Ground-state bootstrap of an anharmonic well in a magnetic field

A spinless particle of unit mass and charge moves in ℝ³, with ħ = 1, in a uniform field B = 2 along z. H = ½(p − A)² + V, with A = ½B(−y, x, 0) and
  V = −(x² + y² + z²) + 0.25(x² + y² + z²)² + 0.5(x²y² + x²z² + y²z²).
Bound the ground energy E₀ on both sides.

Bounds, including those on V and trial energies, are rounded outwards (lower ones down, upper ones up). Widths, growth factors and percentages come from the printed numbers, and keep two significant digits.

Expanded,
  H = 0.5p_x² + 0.5p_y² + 0.5p_z² − xp_y + yp_x + 0.25x⁴ + x²y² + x²z² + 0.25y⁴ + y²z² + 0.25z⁴ − 0.5x² − 0.5y² − z².
Means are averaged over the symmetries z → −z; (x, y) → (−x, −y); y → −y with complex conjugation; (x, y) → (y, −x). The equations of motion are
  i[H, x] = p_x + y
  i[H, y] = p_y − x
  i[H, z] = p_z
  i[H, p_x] = p_y − x³ − 2xy² − 2xz² + x
  i[H, p_y] = −p_x − 2x²y − y³ − 2yz² + y
  i[H, p_z] = −2x²z − 2y²z − z³ + 2z
and stationarity gives
  O = xp_x: ⟨p_x²⟩ + ⟨xp_y⟩ + ⟨yp_x⟩ − ⟨x⁴⟩ − 2⟨x²y²⟩ − 2⟨x²z²⟩ + ⟨x²⟩ = 0
  O = yp_y: ⟨p_y²⟩ − ⟨xp_y⟩ − ⟨yp_x⟩ − 2⟨x²y²⟩ − ⟨y⁴⟩ − 2⟨y²z²⟩ + ⟨y²⟩ = 0
  O = zp_z: ⟨p_z²⟩ − 2⟨x²z²⟩ − 2⟨y²z²⟩ − ⟨z⁴⟩ + 2⟨z²⟩ = 0
No operator lowers the ground energy, so ⟨O†[H, O]⟩ ≥ 0:
  O = x − iy: −⟨xp_y⟩ + ⟨yp_x⟩ + ⟨x²⟩ + ⟨y²⟩ + 1 ≥ 0
  O = p_x + ip_y: −⟨p_x²⟩ − ⟨p_y²⟩ + ⟨x³p_y⟩ − 2⟨x²yp_x⟩ + 2⟨xy²p_y⟩ + 2⟨xz²p_y⟩ − ⟨y³p_x⟩ − 2⟨yz²p_x⟩ − ⟨xp_y⟩ + ⟨yp_x⟩ + 2.5⟨x²⟩ + 2.5⟨y²⟩ + 2⟨z²⟩ − 1 ≥ 0
  O = p_x − ip_y: ⟨p_x²⟩ + ⟨p_y²⟩ − ⟨x³p_y⟩ + 2⟨x²yp_x⟩ − 2⟨xy²p_y⟩ − 2⟨xz²p_y⟩ + ⟨y³p_x⟩ + 2⟨yz²p_x⟩ + ⟨xp_y⟩ − ⟨yp_x⟩ + 2.5⟨x²⟩ + 2.5⟨y²⟩ + 2⟨z²⟩ − 1 ≥ 0
  O = p_x − ix: −⟨p_x²⟩ + ⟨xp_y⟩ − ⟨yp_x⟩ − ⟨x⁴⟩ − 2⟨x²y²⟩ − 2⟨x²z²⟩ + 2.5⟨x²⟩ + ⟨y²⟩ + ⟨z²⟩ ≥ 0
  O = p_z − iz: −⟨p_z²⟩ − 2⟨x²z²⟩ − 2⟨y²z²⟩ − ⟨z⁴⟩ + ⟨x²⟩ + ⟨y²⟩ + 3.5⟨z²⟩ − 0.5 ≥ 0
Products of x and p are Weyl-ordered.

The lowest Landau level and V ≥ −1.001, which a sum of squares proves, give E₀ ≥ −0.001. With mixed moments, H equals 0.05 + 0.504x²y² + 0.503x²z² + 0.503y²z² + Σ v†Gv, where the positive pivots of G's Gaussian elimination show that it is a sum of squares:
  v = (z², y², x², 1), G = [0.25, 0.2485, 0.2485, −0.5431; 0.2485, 0.25, 0.248, −0.5415; 0.2485, 0.248, 0.25, −0.5415; −0.5431, −0.5415, −0.5415, 1.231], pivots ≈ 0.25, 0.0030, 0.0027, 0.050
    v†Gv = 0.25x⁴ + 0.496x²y² + 0.497x²z² + 0.25y⁴ + 0.497y²z² + 0.25z⁴ − 1.083x² − 1.083y² − 1.0862z² + 1.231
  v = (p_y, ip_x, iy, x), G = [0.5, −0.463, −0.538, −0.5; −0.463, 0.5, 0.5, 0.538; −0.538, 0.5, 0.583, 0.54; −0.5, 0.538, 0.54, 0.583], pivots ≈ 0.50, 0.071, 0.0041, 0.0041
    v†Gv = 0.5p_x² + 0.5p_y² − xp_y + yp_x + 0.583x² + 0.583y² − 1.076
  v = (ip_z, z), G = [0.5, 0.205; 0.205, 0.0862], pivots ≈ 0.50, 0.0022
    v†Gv = 0.5p_z² + 0.0862z² − 0.205
So E₀ ≥ 0.05.

By themselves, squares O†O with O above weight 2 add nothing, since their leading terms can't cancel. They count in the rows that impose both ⟨O†O⟩ ≥ 0 and ⟨O†[H, O]⟩ ≥ 0. The weights are 1 for x, y and z and 2 for each momentum. The table has the least and greatest ⟨H⟩ that the constraints allow, for all O up to a weight, from exactly checked semidefinite duals. The width between them is relative to E₀ − min V ≈ 1.88.

constraints | free moments | lower | upper | width | seconds
squares only | 9 | 0.11 | none | — | 0.03
both, weight 2 | 9 | 0.11 | 1.30 | 0.63 | 0.05
both, weight 3 | 22 | 0.864 | 1.08 | 0.11 | 0.1
both, weight 4 | 44 | 0.88384 | 0.895 | 0.0059 | 0.5
both, weight 5 | 83 | 0.8842269 | 0.884303 | 4.0×10⁻⁵ | 4
both, weight 6 | 142 | 0.88423366 | 0.88423426 | 3.2×10⁻⁷ | 50

A trial state with 24 oscillator states a mode gives E₀ ≤ 0.88423378. With constraints left out at weight 4, each bound's distance from the opposite end of the best interval, [0.88423366, 0.88423378], grows by the factor in brackets:

restriction | lower | upper
momenta appear in no product | 0.795 (×230) | 1.28 (×37)
no product of two momenta | 0.8819 (×5.9) | 0.917 (×3.0)
no O above weight 2 mixes variables | 0.49 (×1000) | 1.26 (×35)
⟨O†[H, O]⟩ ≥ 0 only to weight 3, stationarity kept | 0.864 (×51) | 1.08 (×18)
⟨O†O⟩ only to weight 3 | 0.871 (×34) | 1.02 (×13)

With ⟨H⟩ at most the trial state's energy, the constraints bound other means, beside uncertified values.

mean of | certified at weight 4 | an optimum with squares only
L = xp_y − yp_x | [0.0046, 0.0082] | 0 within 10⁻⁴
x² + y² | [0.7731, 0.7775] | 0.93
(x² + y²)² | [1.125, 1.137] | 2.01

The trial states (x + iy)ᵐ exp(−(x² + y²)/4v − z²/1.84) have energies
  m = 0: 0.25/v − 6799/230000 − 0.08v + 2.5v² ≤ 0.959 at v = 0.37
  m = 1: 0.5/v − 236799/230000 − 0.16v + 7.5v² ≤ 1.250 at v = 0.33
At B = 0, weight 4 and a trial state put the ground energy in [0.44381, 0.44415], so the diamagnetic shift is in [0.440083, 0.440424]. Keeping the zero-field state adds B²⟨x² + y²⟩/8 ≈ 0.5107, which is 16% above the shift's upper bound. In other fields, at weight 4:

B | E₀ | ⟨xp_y − yp_x⟩
1 | [0.565, 0.578] | [−0.001, 0.019]
3 | [1.3078, 1.3179] | [0.004, 0.046]
4 | [1.775, 1.788] | [0.005, 0.096]